Metropolis dynamics of a binary source with two bits of memory

A doubly infinite stationary sequence of bits continues with a 1 after 00, 01, 10 and 11 with probabilities 2/3, 2/3, 1/4 and 1/3. Each site flips at the rate min(1, new probability/old probability). Bound the generator's gap Δ in equilibrium.

All bounds are rounded outwards (lower ones down, upper ones up), and the certificate's g − Σa is rounded down. The percentage width comes from the printed bounds, as does the percentage after “at least”, which is rounded down.

Minus the generator is H = Σhᵢ, where hᵢ flips site i (the dot), and is a projector times the sum g of its two rates:
context | 0 → 1 | 1 → 0 | g
00·00 | 1 | 2/9 | 11/9
00·01 10·00 | 3/4 | 1 | 7/4
00·10 01·00 | 1 | 1/4 | 5/4
00·11 11·00 | 1 | 1 | 2
01·01 10·10 | 2/3 | 1 | 5/3
01·10 | 1 | 3/16 | 19/16
01·11 11·10 | 1 | 3/4 | 7/4
10·01 | 1/8 | 1 | 9/8
10·11 11·01 | 1/6 | 1 | 7/6
11·11 | 1/3 | 1 | 4/3

Path coupling gives Δ ≥ κ if a one-site difference between two copies always heals faster, by κ, than it spreads. It spreads to a neighbour at the difference of that neighbour's two flip rates. The worst contexts, one for each net rate:
context | healing rate | spreading rates at offsets −2,−1,1,2 | net
0010·1111 | 7/6 | 7/9, 1/3, 1/4, 1/4 | −4/9
0011·0110 | 7/6 | 3/4, 1/16, 1/6, 3/4 | −9/16
1100·0011 | 11/9 | 5/6, 1/12, 1/12, 5/6 | −11/18
0011·1100 | 4/3 | 3/4, 1/4, 1/4, 3/4 | −2/3
0010·1100 | 7/6 | 7/9, 1/3, 1/16, 3/4 | −109/144
So it fails.

On 2 free sites (in parentheses) between fixed ones, the slowest blocks of H are
01(00,01,10,11)01 (and 1 more with this spectrum): [[54,−6,−48,0], [−48,96,0,−48], [−12,0,20,−8], [0,−9,−48,57]]/48, characteristic polynomial x(1536x³ − 7264x² + 10796x − 5143), eigenvalues 0, 1.14, 1.26, 2.33
01(00,01,10,11)11 (and 1 more with this spectrum): [[10,−2,−8,0], [−12,24,0,−12], [−12,0,16,−4], [0,−9,−12,21]]/12, characteristic polynomial x(72x³ − 426x² + 779x − 444), eigenvalues 0, 1.18, 1.76, 2.98
10(00,01,10,11)11 (and 1 more with this spectrum): [[27,−24,−3,0], [−24,28,0,−4], [−24,0,48,−24], [0,−24,−18,42]]/24, characteristic polynomial x(192x³ − 1160x² + 2182x − 1265), eigenvalues 0, 1.14, 1.97, 2.93
11(00,01,10,11)11: [[2,−1,−1,0], [−6,8,0,−2], [−6,0,8,−2], [0,−6,−6,12]]/6, characteristic polynomial x(3x − 4)(9x² − 33x + 25), eigenvalues 0, (11 − √21)/6, 4/3, (11 + √21)/6

On 3 free sites, the slowest blocks of H are
01(000,001,010,011,100,101,110,111)01 (and 1 more with this spectrum): [[120,−36,−36,0,−48,0,0,0], [−48,112,0,−32,0,−32,0,0], [−48,0,128,−32,0,0,−48,0], [0,−48,−48,144,0,0,0,−48], [−12,0,0,0,66,−6,−48,0], [0,−48,0,0,−48,144,0,−48], [0,0,−9,0,−48,0,65,−8], [0,0,0,−36,0,−36,−48,120]]/48, eigenvalues 0, 0.898, 1.70, 1.97, 2.66, …
01(000,001,010,011,100,101,110,111)11 (and 1 more with this spectrum): [[102,−48,−6,0,−48,0,0,0], [−48,88,0,−8,0,−32,0,0], [−48,0,144,−48,0,0,−48,0], [0,−48,−36,132,0,0,0,−48], [−12,0,0,0,28,−8,−8,0], [0,−48,0,0,−48,112,0,−16], [0,0,−9,0,−48,0,73,−16], [0,0,0,−36,0,−48,−48,132]]/48, eigenvalues 0, 0.879, 1.16, 1.99, 2.16, …

A short certificate, checked exactly, is M = 0.5{h₁,h₂} + 0.5{h₂,h₃} + {h₁,h₃} + ΣᵢΣ_P aᵢ(P) g(P) Pᵢ ≥ 0, where h = Σg(P) P, with one projector P for each context:
context | g | a₁, a₂, a₃ | g − Σa
00·00 | 11/9 | 0.45, −0.05, 0.44 | 0.382
00·01 | 7/4 | 0.7, −0.05, 0.72 | 0.38
00·10 | 5/4 | 0.45, 0.05, 0.37 | 0.38
00·11 | 2 | 0.65, 0.15, 0.82 | 0.38
01·00 | 5/4 | 0.4, 0.05, 0.42 | 0.38
01·01 | 5/3 | 0.7, 0.15, 0.43 | 0.386
01·10 | 19/16 | 0.4, 0, 0.4 | 0.3875
01·11 | 7/4 | 0.8, 0, 0.57 | 0.38
10·00 | 7/4 | 0.75, −0.05, 0.67 | 0.38
10·01 | 9/8 | 0.4, −0.05, 0.39 | 0.385
10·10 | 5/3 | 0.43, 0.15, 0.7 | 0.386
10·11 | 7/6 | 0.25, 0.05, 0.48 | 0.386
11·00 | 2 | 0.8, 0.15, 0.67 | 0.38
11·01 | 7/6 | 0.5, 0.05, 0.23 | 0.386
11·10 | 7/4 | 0.6, 0, 0.77 | 0.38
11·11 | 4/3 | 0.5, 0, 0.45 | 0.383
The anticommutators have total weight 1 at each distance up to 2, as in H², and farther terms commute and have products ≥ 0. So the translates of M add up to at most H² − 0.38H, and Δ ≥ 0.38.

The transfer matrix on 00, 01, 10, 11 is [[4,8,0,0], [0,0,4,8], [9,3,0,0], [0,0,8,4]]/12. From (x − 1)(36x³ + 12x² + 13x + 5) = 0 its top eigenvalue is 1, with left vector (9, 8, 8, 8) and right (1, 1, 1, 1). So P(000) = 1/11, P(001) = 2/11, P(010) = 8/99, P(011) = 16/99, P(100) = 2/11, P(101) = 2/33, P(110) = 16/99, P(111) = 8/99.

Upper bounds. A test function Σₓe^(ikx)uₓ gives Δ ≤ f/S, its Dirichlet form over its variance, per site. Below, [w] is 1 where the string w occurs and 0 elsewhere. For u = [0] at k = π/2, f sums probability × rate × |change|² over one direction of each move that contributes: 00(1→0)00 1/22 × 2/9 × 1; 00(1→0)01 1/66 × 1 × 1; 00(1→0)10 8/99 × 1/4 × 1; 00(1→0)11 4/99 × 1 × 1; 10(1→0) 2/33 × 1 × 1; 01(1→0)00 8/99 × 1/4 × 1; 01(1→0)01 8/297 × 1 × 1; 01(1→0)10 32/891 × 3/16 × 1; 01(1→0)11 16/891 × 3/4 × 1; 11(1→0)0 16/297 × 1 × 1; 11(1→0)10 16/891 × 3/4 × 1; 11(1→0)11 8/891 × 1 × 1. S is the Fourier sum of the covariances at all distances. The best few distinct bounds from each length of string, with k the best multiple of π/2 or π/3 for each u:
u | mean | covariance at distance 0, 1, … | k | S | f | Δ ≤
[0] | 17/33 | 272/1089, 8/1089, −34/363 | π/2 | 5224/9537 | 47/162 | 0.530
[00] | 3/11 | 24/121, 2/121, −16/363 | π/2 | 1104/3179 | 29/99 | 0.844
[01] | 8/33 | 200/1089, −64/1089, −14/363 | π/2 | 3064/9537 | 47/162 | 0.904
[001] | 2/11 | 18/121, −4/121, −4/121 | π/2 | 854/3179 | 5/18 | 1.04
[011] | 16/99 | 1328/9801, −256/9801, −256/9801 | π/2 | 0.235 | 22/81 | 1.16
[1001] | 4/33 | 116/1089, −16/1089, −16/1089, 2/363 | π/2 | 1652/9537 | 58/297 | 1.13
Optimizing u on 3, 4, 5, 7, 9 sites (4, 8, 16, 64, 256 parameters, 0.4 s) gives Δ ≤ 0.528, 0.528, 0.520, 0.519, 0.519 at k = 23π/48.

Lower bounds. Let εₘ be the least nonzero level of m consecutive terms with the worst fixed boundary. Terms more than 2 apart commute, so their products are ≥ 0, and ‖h‖ ≤ 2. Squaring the block and adding its translates, as Knabe did, then gives Δ ≥ (mεₘ − 2² × 2)/(m − 2), which no length below makes positive. More flexibly, a semidefinite program makes Σᵢⱼhᵢhⱼ/(m − |i − j|) − γΣhᵢ/m + Y⊗1 − 1⊗Y ≥ 0 on the block, where Y acts on the excited states of m − 1 terms, within each class of strings that they connect. Over all translates Y cancels and only distant products are missing, so H² ≥ γH and Δ ≥ γ.
m | largest matrix | εₘ ≥ | that boundary | unknowns in Y | γ | seconds
3 | 8 | 0.8789 | 01…11 | 96 | 0.460 | 0.07
4 | 16 | 0.8369 | 01…10 | 448 | 0.469 | 0.1
5 | 32 | 0.7359 | 01…10 | 1920 | 0.503 | 2
6 | 64 | 0.7314 | 11…11 | – | not run | 0.03
7 | 128 | 0.6798 | 01…11 | – | not run | 0.08
8 | 256 | 0.6621 | 01…10 | – | not run | 0.5

What mattered at m = 5. Each version of that inequality is limited by a worst block state (uncertified), whose products at distance 0, 1, … add up to about the best γ, in units of its energy. With Y = 0 it has 26, <1, 48, <1, 26% of its energy on successive terms, whereas Y forces equal shares.
version | % of its energy in the leading contexts | products by distance | γ
Y = 0 | 00·10: 13, 01·00: 13, 01·01: 9, 10·10: 9, the rest: 56 | 1.467, −0.012, −1.192, 0.001, 0.011 | 0.275
no products beyond distance 2 | 00·10: 10.6, 01·00: 10.6, 10·11: 8.9, 11·01: 8.9, the rest: 61.0 | 1.468, −0.017, −0.974 | 0.476
full | 00·10: 10, 01·00: 10, 00·11: 9, 11·00: 9, the rest: 62 | 1.499, −0.017, −0.997, 0.002, 0.017 | 0.503

So 0.503 ≤ Δ ≤ 0.519, a width of 3.1% of the upper bound. The level ε₈ exceeds Δ by at least 27%.